Temple's bound for an excited level of HeH₁₂¹³⁺ as a centred cuboctahedron

Nucleus 1 (charge 2) is at the origin; nuclei 2–13 (charge 1) are 4 from the origin along the permutations of (±1,±1,0). They are held fixed. An electron in ℝ³, at distances r₁, …, r₁₃ from them, has H = −½Δ − 2/r₁ − 1/r₂ − … − 1/r₁₃ in atomic units. We enclose the lowest level E that transforms like xyz under Oh, about the centroid, from a trial function's mean ⟨H⟩ and variance σ².

Bounds are rounded outwards (lower ones down, upper ones up), and gaps come from the printed numbers. Each basis's ⟨H⟩ and Eckart's numerator are rounded up, and ρ and Eckart's denominator down.

The point group Oh makes the sites within {2–13} equivalent. The distances, which the sums use unrounded, are
site | to 1 | to 2–13 | others' charge/distance, summed
1 | – | 4 (×12) | 3.00
2 | 4 | 4 (×4), 5.66 (×2), 6.93 (×4), 8 | 2.56

All trial functions below have E's symmetry. If ρ is at most the next level of that symmetry, then ⟨(H−E)(H−ρ)⟩ ≥ 0, so E ≥ ⟨H⟩ − σ²/(ρ − ⟨H⟩) once ⟨H⟩ < ρ. Birman–Schwinger with N Sturmian shells on each of the 13 sites and a bounded tail certifies these floors under the first three such levels:
N | lowest | second | third | time
2 | −11.7 | −10.9 | −10.9 | 5 ms
4 | −4.82 | −4.41 | −4.32 | 10 ms
6 | −3.14 | −2.74 | −2.59 | 10 ms
8 | −2.78 | −2.23 | −1.87 | 20 ms
12 | −2.70 | −2.08 | −1.63 | 80 ms
20 | −2.693 | −2.071 | −1.617 | 0.9 s
So take ρ = −2.08.

Now give each site Gaussians with exponents 0.015×2.5ʲ, j = 0–16 for p, 0–7 for d and 2–5 for f, and keep their combinations of that symmetry; the interval integrals take 23 s. Temple uses the Ritz vector, and Lehmann's bound is Temple's maximized over the basis, which grows in j or in angular momentum, whichever gives the smaller σ². The split is the percentage of σ² within 0.1 of a site, from 0.1 to 1, and beyond 1 (uncertified).
basis | size | ⟨H⟩ | σ² ≤ | split | Temple | Lehmann | its gap/(−E)
p, j≤4 | 5 | −2.585 | 0.0906 | <1/8/92 | −2.77 | −2.73 | 5.4%
pd, j≤4 | 10 | −2.6664 | 0.0362 | <1/13/87 | −2.729 | −2.703 | 1.4%
pdf, j≤4 | 19 | −2.69170 | 0.00443 | 2/77/21 | −2.6990 | −2.6986 | 0.26%
pdf, j≤6 | 26 | −2.692143 | 0.000512 | 12/62/26 | −2.69298 | −2.69294 | 0.030%
pdf, j≤8 | 29 | −2.692149 | 0.000166 | 12/10/78 | −2.69243 | −2.69239 | 0.0090%
pdf, j≤11 | 32 | −2.692149 | 0.000141 | <1/7/93 | −2.69238 | −2.69235 | 0.0075%
pdf, j≤16 | 37 | −2.692149 | 0.000140 | <1/7/93 | −2.69238 | −2.69235 | 0.0075%
In the last row Temple's bound is 0.000140/0.612 ≈ 0.00023 under ⟨H⟩, and beats the Sturmian floor −2.693.

Raising the top exponent from 3.7 to 23 divides σ² by 3.1 and lifts Temple's bound by 0.00055, while the unrounded ⟨H⟩ moves by 6×10⁻⁶. In the row pd, j≤4, Lehmann's vector cuts Temple's error, measured from −2.692149, 3.4-fold although only 88% of it is the wanted state; 12% is the last row's second Ritz state, at −2.07.

Leaving out some of the 37 functions moves the two unrounded bounds as follows:
left out | ⟨H⟩ rises by | Lehmann falls by
j>8 | 6.2×10⁻⁸ | 4.3×10⁻⁵
exponents up to 0.0375 | 2.6×10⁻⁸ | 4.5×10⁻⁸
d | 0.0016 | 0.0051
f | 0.025 | 0.0020
those on {1} | 0.0025 | 0.00095
those on {2–13} | 0.025 | 0.038

The second level's floor from N = 6, −2.74, is under E itself and can't serve as ρ. With ρ = −2.23 from N = 8, Temple's last gap would be 0.00030 in place of 0.00023. Lehmann's method with two levels under ρ = −1.62 gives E ≥ −2.69226. Its floor for the second level of this symmetry, with the second Ritz value, puts that level in [−2.07086, −2.07059], which is [0.62128, 0.62167] above E. By Eckart's inequality, at most (⟨H⟩ − E)/(ρ − E) ≤ 0.00012/0.612 ≤ 0.00020 of the last Ritz vector's squared norm lies outside the true state. Altogether −2.69226 ≤ E ≤ −2.692149.